Two-mode Dicke model of 5 + 5 qubits

Qubits with Pauli matrices X, Y, Z form groups of N = 5 and 5, and Σₛ sums over group s. They couple to two untruncated modes through q = a + a†, q′ = b + b† and yₛ = ΣₛXᵢ/√Nₛ. In units of a's quantum,
H = a†a + 2.25b†b + 0.125Σ₁Zᵢ + 0.75Σ₂Zᵢ + 0.3qy₁ + 0.3qy₂ − 0.3q′y₁ + 0.25q′y₂.
Enclose the ground energy E over all spin sectors, and ⟨q²⟩.

Bounds are rounded outwards (lower ones down, upper ones up), and product states' energies are rounded up. Gaps come from the printed numbers.

With |A|² = A†A, a†a = |a − a†|²/4 + q²/4 − 1/2, so the commuting coordinates x = (q, q′, y₁, y₂) have the potential xᵀKx/4, with K = [1, 0, 0.6, 0.6; 0, 2.25, −0.6, 0.5; 0.6, −0.6, 0, 0; 0.6, 0.5, 0, 0]. The qubits' splittings are Δ = 0.25, 1.5. If each group were an oscillator (Holstein–Primakoff), the squared frequencies would be the eigenvalues of diag(1, 2.25, 0.25, 1.5)(K + diag(0, 0, 0.25, 1.5)), so z⁴ − 8.375z³ + 17.54640625z² − 7.5793359375z − 0.6249234375 = 0 and z ≈ −0.0705, 0.694, 2.37, 5.38. A negative root means that ⟨X⟩ = 0 is unstable at large N, so there is no estimate. A product state with ⟨X⟩ = 0.898, 0.193, and each mode in its best Gaussian state, gives E ≤ −4.5988. Ritz's method on 17856 permutation-symmetric states about ⟨X⟩ = 0 gives E ≤ −4.6929, a gain of C ≈ 0.0941.

From below, subtract |A|²/4 for one operator A on each mode and each qubit, as if the ground state were a Gaussian in x.
For a: A = (a − a†) + 0.94q − 0.013q′ + 0.623y₁ + 0.257y₂. Its commutator leaves (0.94 − 1)/2 = −0.03.
For b: A = 1.5(b − b†) − 0.019q + 1.489q′ − 0.383y₁ + 0.206y₂. Its commutator leaves (2.2335 − 2.25)/2 = −0.00825.
For a qubit of group 1: A = −icY + 0.759(X − y₁/√5) + (0.146q − 0.06q′ + 0.183y₁ − 0.013y₂)/√5. Its own X has the weight 0.759 + (0.183 − 0.759)/5 = 0.6438, so c = 0.25/0.6438 ≈ 0.38832 makes the commutator supply 0.125Z. In the sum over the group, Σ(X − y/√N)² = N − y² and its cross terms cancel, so the group costs 5(c² + 0.759²)/4 ≤ 0.9086.
For a qubit of group 2: A = −icY + 1.25(X − y₂/√5) + (0.303q + 0.162q′ − 0.065y₁ + 1.204y₂)/√5. Its own X has the weight 1.25 + (1.204 − 1.25)/5 = 1.2408, so c = 1.5/1.2408 ≈ 1.2089, and the cost is 5(c² + 1.25²)/4 ≤ 3.78.
Let W's rows be the linear forms in x that end each A. What is left of K is
K + diag(0, 0, 0.759², 1.25²) − WᵀW = [0.002914, 0.000185, 0.00008, −0.00058; 0.000185, 0.002866, −0.000104, 0.000779; 0.00008, −0.000104, 0.003549, −0.000574; −0.00058, 0.000779, −0.000574, 0.00423].
That is positive semidefinite, with the nonzero pivots 0.0029, 0.0029, 0.0035, 0.0038, so E ≥ −0.03 − 0.00825 − 0.9086 − 3.78 = −4.72685.

With more digits, and with parts of W left out:
restriction | lower bound | gap/C | time
no x in the modes' A (adiabatic) | −6.224 | 16 | 20 ms
W diagonal | −5.736 | 11 | 20 ms
no q or q′ in the qubits' A | −4.793 | 1.1 | 20 ms
no y in the modes' A | −5.191 | 5.3 | 20 ms
no restriction | −4.7193 | 0.28 | 20 ms

Re-optimized squares give H + 0.05q² ≥ −4.5944 and H − 0.05q² ≥ −4.9181. Subtracting E ≤ −4.6929 and dividing shows 1.97 ≤ ⟨q²⟩ ≤ 4.504 in the ground state, where a's vacuum has 1.

With one thing changed, and C taken afresh in each row:
change | product state's ⟨X⟩ | its energy | oscillator estimate | E | gap/C
mode–qubit couplings × 0.25 | 0, 0 | −4.3750000 | −4.3853528 | [−4.3852957, −4.3852914] | 4.2e-4
× 0.5 | 0, 0 | −4.37500 | −4.42170 | [−4.41997, −4.41980] | 0.0038
× 0.75 | 0.575, 0.059 | −4.3876 | unstable | [−4.5010, −4.4972] | 0.035
× 1.5 | 0.986, 0.607 | −5.757 | unstable | [−5.890, −5.840] | 0.60
× 2 | 0.996, 0.86 | −8.232 | unstable | [−8.348, −8.275] | 1.7
each N × 4 | 0.898, 0.193 | −18.395 | unstable | [−18.508, −18.471] | 0.49
each N × 20 | 0.898, 0.193 | −91.976 | unstable | [−92.086, −92.051] | 0.47